A sum of squares for two coupled anharmonic coordinates

(a) A particle in two dimensions has H = −∇² + V with V = x⁴/4 + 2y⁴ + 2x²y + 2xy + 2y² (ħ²/2m = 1). E₀ is its lowest energy. Enclose E₀ between a sum of squares and a Gaussian.
(b) As in (a), with V = x⁴ + 2y⁴ + 2x²y + 2xy + 2y².
(c) As in (a), with V = 4x⁴ + 2y⁴ + 2x²y + 2xy + 2y².

Bounds are rounded outwards (lower ones down, upper ones up). Gaps and percentages come from the rounded numbers as printed.

(a) For any real vector field W, H = ΣAᵢ†Aᵢ + U with Aᵢ = ∂ᵢ + Wᵢ and U = V + div W − |W|². So E₀ ≥ min U.

W = (x/2 + y/4 − 3/4, x/4 + 7y/4 + 1) has div W = 9/4 and |W|² = 5x²/16 + 9xy/8 + 25y²/8 − x/4 + 25y/8 + 25/16, so
  U = x⁴/4 + 2y⁴ + 2x²y − 5x²/16 + 7xy/8 − 9y²/8 + x/4 − 25y/8 + 11/16
    = (1/4)(x² − y²/2 + 5y/2 − 17/8)² + (31/16)(y² − 2x/31 + 5y/31 − 117/124)² + (1/4)(xy + 3x/2 + y/2 + 1/4)² + (89/496)(x + 103y/89 − 43/89)² + (15/178)(y + 123/80)² − 6203/2560
and E₀ ≥ −6203/2560 > −2.43.

W = (x/2 + y/4 − 5/8, 3x²/8 + x/4 + 5y/2 + 1/8) has div W = 3 and |W|² = 9x⁴/64 + 3x³/16 + 15x²y/8 + 13x²/32 + 3xy/2 + 101y²/16 − 9x/16 + 5y/16 + 13/32, so
  U = 7x⁴/64 + 2y⁴ − 3x³/16 + x²y/8 − 13x²/32 + xy/2 − 69y²/16 + 9x/16 − 5y/16 + 83/32
    = (7/64)(x² − 2y²/7 − 6x/7 + 2y/7 − 19/7)² + (223/112)(y² − 3x/223 + y/223 − 537/446)² + (1/16)(xy + x/2 + 2)² + (1301/14272)(x + 2168y/1301 − 970/1301)² + (1049/20816)(y + 2189/2098)² − 97619/67136
and E₀ ≥ −97619/67136 > −1.46.

Upper bound. Let ψ² be Gaussian with covariance C = [[α, κ], [κ, β]] and mean (x₀, y₀), so that its kinetic energy is tr C⁻¹/4. Here ⟨V⟩ = x₀⁴/4 + 3x₀²α/2 + 3α²/4 + 2y₀⁴ + 12y₀²β + 6β² + 2x₀²y₀ + 4x₀κ + 2y₀α + 2x₀y₀ + 2κ + 2y₀² + 2β. With α = 2/5, β = 1/5, κ = −1/10, x₀ = 9/5 and y₀ = −4/5, E₀ ≤ (5/7 + 10/7) + (11721/2500 + 1622/625 − 818/125 − 77/25 + 42/25) = 25943/17500 < 1.49.

So −1.46 ≤ E₀ ≤ 1.49, a gap of 52% of the zero-point energy (5.62). Numerically (uncertified) E₀ ≈ 1.260. On the same scale the lower bounds −2.43 and −1.46 miss it by 66% and 48%, and the upper by 4.1%.

(b) W = (x/2, y/2) has div W = 1 and |W|² = x²/4 + y²/4, so
  U = x⁴ + 2y⁴ + 2x²y − x²/4 + 2xy + 7y²/4 + 1
    = (x² − y² − 5/8)² + (y² − 1/4)² + 2(xy + x/2 + 1/4)² + (1/2)(x + y − 1/2)² + (1/2)(y + 1/2)² + 11/64
and E₀ ≥ 11/64 > 0.17.

W = (3x/4 + 3y/8 − 3/16, 3x/8 + 13y/8 + 1/4) has div W = 19/8 and |W|² = 45x²/64 + 57xy/32 + 89y²/32 − 3x/32 + 43y/64 + 25/256, so
  U = x⁴ + 2y⁴ + 2x²y − 45x²/64 + 7xy/32 − 25y²/32 + 3x/32 − 43y/64 + 583/256
    = (x² − 3y²/8 + 5y/8 − 61/128)² + (119/64)(y² − 8x/119 + 15y/119 − 839/1904)² + (3/4)(xy + x/2 + y/6 + 7/48)² + (103/1904)(x − 89y/103 − 479/412)² + (23/1236)(y − 73/184)² + 37617/23552
and E₀ ≥ 37617/23552 > 1.59.

Upper bound. Here ⟨V⟩ = x₀⁴ + 6x₀²α + 3α² + 2y₀⁴ + 12y₀²β + 6β² + 2x₀²y₀ + 4x₀κ + 2y₀α + 2x₀y₀ + 2κ + 2y₀² + 2β. With α = 2/5, β = 1/5, κ = −1/25, x₀ = 1/10 and y₀ = −1/10, E₀ ≤ (125/196 + 125/98) + (5041/10000 + 1321/5000 − 49/500 − 1/10 + 21/50) < 2.91.

So 1.59 ≤ E₀ ≤ 2.91, a gap of 41% of the zero-point energy (3.23). Numerically (uncertified) E₀ ≈ 2.790. On the same scale the lower bounds 0.17 and 1.59 miss it by 81% and 37%, and the upper by 3.7%.

(c) W = (x, y) has div W = 2 and |W|² = x² + y², so
  U = 4x⁴ + 2y⁴ + 2x²y − x² + 2xy + y² + 2
    = 4(x² − y²/8 + y/8 − 1/4)² + (31/16)(y² + y/31 − 10/31)² + (xy + x/2)² + (3/4)(x + 4y/3)² + (56/93)(y + 27/112)² + 339/224
and E₀ ≥ 339/224 > 1.51.

W = (4x/3 + y/3 − 1/30, x/3 + 5y/3 + 1/6) has div W = 3 and |W|² = 17x²/9 + 2xy + 26y²/9 + x/45 + 8y/15 + 13/450, so
  U = 4x⁴ + 2y⁴ + 2x²y − 17x²/9 − 8y²/9 − x/45 − 8y/15 + 1337/450
    = 4(x² + y/4 − 5/18)² + 2(y² − 11/36)² + (1/3)(x − 1/30)² + (1/12)(y + 2/15)² + 4453/1800
and E₀ ≥ 4453/1800 > 2.47.

Upper bound. Here ⟨V⟩ = 4x₀⁴ + 24x₀²α + 12α² + 2y₀⁴ + 12y₀²β + 6β² + 2x₀²y₀ + 4x₀κ + 2y₀α + 2x₀y₀ + 2κ + 2y₀² + 2β. With α = 1/4, β = 1/4, κ = −1/40, x₀ = 0 and y₀ = −1/20, E₀ ≤ (100/99 + 100/99) + (3/4 + 30601/80000 − 1/40 − 1/20 + 101/200) < 3.59.

So 2.47 ≤ E₀ ≤ 3.59, a gap of 32% of the zero-point energy (3.54). Numerically (uncertified) E₀ ≈ 3.491. On the same scale the lower bounds 1.51 and 2.47 miss it by 56% and 29%, and the upper by 2.8%.